Glauber dynamics of the Widom–Rowlinson mixture on the square lattice

Every site of the square lattice (each site has 4 neighbours) has a particle A or B, or none (0). A configuration's weight has a factor 0 per bond that joins A to B and 1/3 per particle. At rate 1 each site is redrawn given the rest. Bound the generator's least nonzero decay rate Δ, for all large periodic systems whose sides are multiples of 6 cells.

All bounds and ranges are rounded outwards (lower limits down, upper ones up). The percentage width comes from the printed bounds.

Dobrushin's bound. A one-site difference between two coupled copies heals at rate 1. It spreads to a neighbour no faster than its influence, the total variation by which it changes that neighbour's law. So Δ ≥ 1 − Σ influence. Throughout, outside neighbours are treated as independent, even if shared or adjacent, which only adds cases. A site's law, as one neighbour (the partner) changes, with one row for each value of its odds, up to symmetry:
other neighbours | odds A:0:B without the partner | odds if the partner is A, 0, B | influence
AAB | 0:1:0 | 0:1:0, 0:1:0, 0:1:0 | 0
000 | 1:3:1 | 1:3:0, 1:3:1, 0:3:1 | 1/4
AAA | 1:3:0 | 1:3:0, 1:3:0, 0:1:0 | 1/4
Here 1 − (4·1/4) is 0, so it fails.

Pairs. Minus the generator is a sum H of projectors hₓ = 1 − (conditional average over site x), which commute unless adjacent, so H² ≥ H + Σ{h,h′} over bonds. Also {h,h′} ≥ −c(h + h′), with c the two sites' maximal correlation given the rest. The largest distinct values:
their odds without each other | joint weights | c²
1:3:0, 0:3:1 | [[0,1,0], [0,3,1], [0,0,0]] | 1²/(1·4·4·1) = 1/16
So the largest c equals the largest influence, and this gains nothing on Dobrushin.

Clusters. A semidefinite program shares the products in H² among the bonds and the connected sets of k sites, so that each set's Σb{h,h′} + Σah is ≥ 0 for every boundary. Then Δ ≥ 1 − Σa, summed over the sets that contain a site.
k | shapes | boundary cases | Δ ≥ (each a constant) | Δ ≥ (each a depends on the neighbours) | unknowns in the latter | seconds
2 | 1 | 9 | none | none | 7 | 0.03
3 | 1 | 48 | 0.103 | 0.147 | 27 | 0.1
Without the positive products of non-neighbours, k = 3 gives 0.0505.

Upper bound. Δ ≤ ⟨H²⟩/⟨H⟩ for any test function. Take Σεₓuₓ, with u = 1, 0, −1 on A, 0, B and ε of one sign. With dₓ = hₓuₓ, the ratio is 1 + 2Σ_bonds Re(ε*ε′)⟨dd′⟩/Σ_sites |ε|²⟨d²⟩. Each average lies between its extremes over all boundary conditions of a surrounding patch:
patch | ⟨d²⟩ | ⟨dd′⟩ | Δ ≤
8 sites (0.03 s) | 0.177 to 0.347 | −0.0816 to −0.0249 | 0.713
10 sites (0.05 s) | 0.177 to 0.285 | −0.0637 to −0.0249 | 0.651
12 sites (0.2 s) | 0.177 to 0.256 | −0.0543 to −0.0249 | 0.611
Per cell, the last is 1 + (−4·0.0249)/(0.256). So 0.147 ≤ Δ ≤ 0.611, a width of 76% of the upper bound.